Hydrogen in a hard sphere with a field gradient, an electric field and a magnetic field

In atomic units and without spin, H = ½(p + A)² − 1/r + 0.04(2z² − x² − y²) + 0.3z, with A = 0.1(−y, x, 0), in the continuum ball r < 4, with ψ = 0 at its wall. Enclose E, the lowest level with L_z = −1. Levels are counted within that sector.

Bounds are rounded outwards (lower ones and floors down, upper ones up). Gaps come from the printed numbers.

Split off U = 0.04(2z² − x² − y²) + 0.3z + 0.005(x² + y²), which is at least −0.64 − 1.2 = −1.84 in the ball. The rest, including 0.1L_z, separates, and local energies bound its first levels:
level | orbital | at least | with U = −1.84
1 | 2p | 0.0435 | −1.7965
2 | 3d | 0.5213 | −1.3187
3 | 4f | 1.0430 | −0.7970
4 | 3p | 1.1615 | −0.6785
5 | 5g | 1.6299 | −0.2101
6 | 4d | 1.9684 | 0.1284
7 | 6h | 2.2869 | 0.4469
8 | 5f | 2.8223 | 0.9823

Try f = r(4 − r)Y(1, −1), where Y(ℓ, m) are normalized spherical harmonics with Condon–Shortley signs.
  (2z² − x² − y²)Y(1, −1) = r²[−(2/5)Y(1, −1) + (6√14/35)Y(3, −1)], and ⟨r²⟩ = 20/3.
  zY(1, −1) = r[(√5/5)Y(2, −1)], and ⟨r⟩ = 5/2.
  (x² + y²)Y(1, −1) = r²[(4/5)Y(1, −1) − (2√14/35)Y(3, −1)], and ⟨r²⟩ = 20/3.
With ⟨½p²⟩ = 21/32 and ⟨1/r⟩ = 7/16, E ≤ 0.65625 − 0.4375 − 0.1 − 8/75 + 2/75 ≤ 0.0388, and the variance is 0.3001. Temple's bound E ≥ ⟨H⟩ − variance/(ρ − ⟨H⟩) needs a floor ρ under level 2 but above ⟨H⟩, and −1.3187 is too low.

To raise it, replace U by sU − 1.84(1 − s), so that every level rises with s. A floor ρ for one level then stays valid at larger s. There, each negative root of (H − ρ)v = μ(H − ρ)²v in a basis gives a floor ρ + 1/μ for one of the levels below (Lehmann). With 105 polynomials, and each s chosen beforehand from their Ritz values:
s | floor used | new floors, from level 1 | seconds, given the matrices
0.25 | 0.9823 for level 8 | −1.3639, −0.8438, −0.3195, −0.2253, 0.2867, 0.6095, 0.9507 | 0.005
0.4 | 0.9507 for level 7 | −1.1133, −0.5669, −0.0544, 0.0597, 0.5790, 0.8986 | 0.005
0.55 | 0.8986 for level 6 | −0.8677, −0.2954, 0.1998, 0.3490, 0.8662 | 0.004
0.8 | 0.8662 for level 5 | −0.4669, 0.1469, 0.6117, 0.8281 | 0.004
0.9 | 0.8281 for level 4 | −0.3090, 0.3207, 0.7741 | 0.004
1 | 0.7741 for level 3 | −0.1522, 0.4928 | 0.004
With ρ = 0.4928 as the floor for level 2, the single function f gives about 0.03875 − 0.3001/0.4541, so E ≥ −0.63. Four orthogonal functions, each normalized, do better:
function | row of H | row of H² | coefficient
r(4 − r)Y(1, −1) | 0.0387, 0.2775, 0.3464, 0 | 0.30165, 0.83976, 0.40105, 0.32690 | 50
r(4 − r)(r − 5/2)Y(1, −1) | 0.2775, 1.3053, 0.1610, 0.2966 | 0.83976, 4.06093, 0.66753, 1.48408 | −9
r²(4 − r)Y(2, −1) | 0.3464, 0.1610, 0.7664, 0.5397 | 0.40105, 0.66753, 1.57474, 3.43014 | −18
r²(4 − r)(r − 14/5)Y(2, −1) | 0, 0.2966, 0.5397, 2.5567 | 0.32690, 1.48408, 3.43014, 13.93256 | 4
That mixture has ⟨H⟩ ≈ −428.4779/2921 ≈ −0.1467, ⟨H²⟩ ≈ 84.76885/2921 ≈ 0.02902 and variance 0.00750, so −0.159 ≤ E ≤ −0.146.

Lehmann's lower bound is Temple's for the best mixture. Here it and Ritz's upper bound use polynomials in r, x, y and z that vanish at the wall, and Δ ≈ 0.645 is the distance to level 2.
degree | functions | Lehmann from 0.4928 | Ritz | gap/Δ | seconds, given the matrices
2 | 1 | −0.63 | 0.04 | 1.0 | 0.003
3 | 3 | −0.211 | −0.128 | 0.13 | 0.003
4 | 6 | −0.1582 | −0.1487 | 0.015 | 0.003
5 | 10 | −0.1557 | −0.1513 | 0.0068 | 0.003
6 | 15 | −0.15237 | −0.15207 | 4.7e-4 | 0.003
8 | 28 | −0.1521298 | −0.1521225 | 1.1e-5 | 0.004
10 | 45 | −0.152123136 | −0.152123080 | 8.7e-8 | 0.004
The first floor, −1.3187, is below E itself.

The best function has ⟨2z² − x² − y²⟩ ≈ −1.90 (f has −2.67), ⟨z⟩ ≈ −0.746 (f has 0) and ⟨x² + y²⟩ ≈ 4.53 (f has 5.33), and its largest weights are 0.8490 on Y(1, −1), 0.1489 on Y(2, −1), 0.0018 on Y(4, −1), 1.8e-4 on Y(3, −1) and 2.9e-5 on Y(5, −1) (uncertified).

Scaling the applied fields:
factor | steps in s | level 2's floor before | after | lower | upper
0.1 | 1 | 0.4273 | 0.6176 | 0.123359 | 0.123360
0.3 | 2 | 0.0393 | 0.6030 | 0.073825 | 0.073826
0.7 | 5 | −0.7367 | 0.5491 | −0.048748 | −0.048747
1 | 6 | −1.3187 | 0.4928 | −0.152124 | −0.152123
1.3 | 8 | −1.9007 | 0.4274 | −0.260372 | −0.260371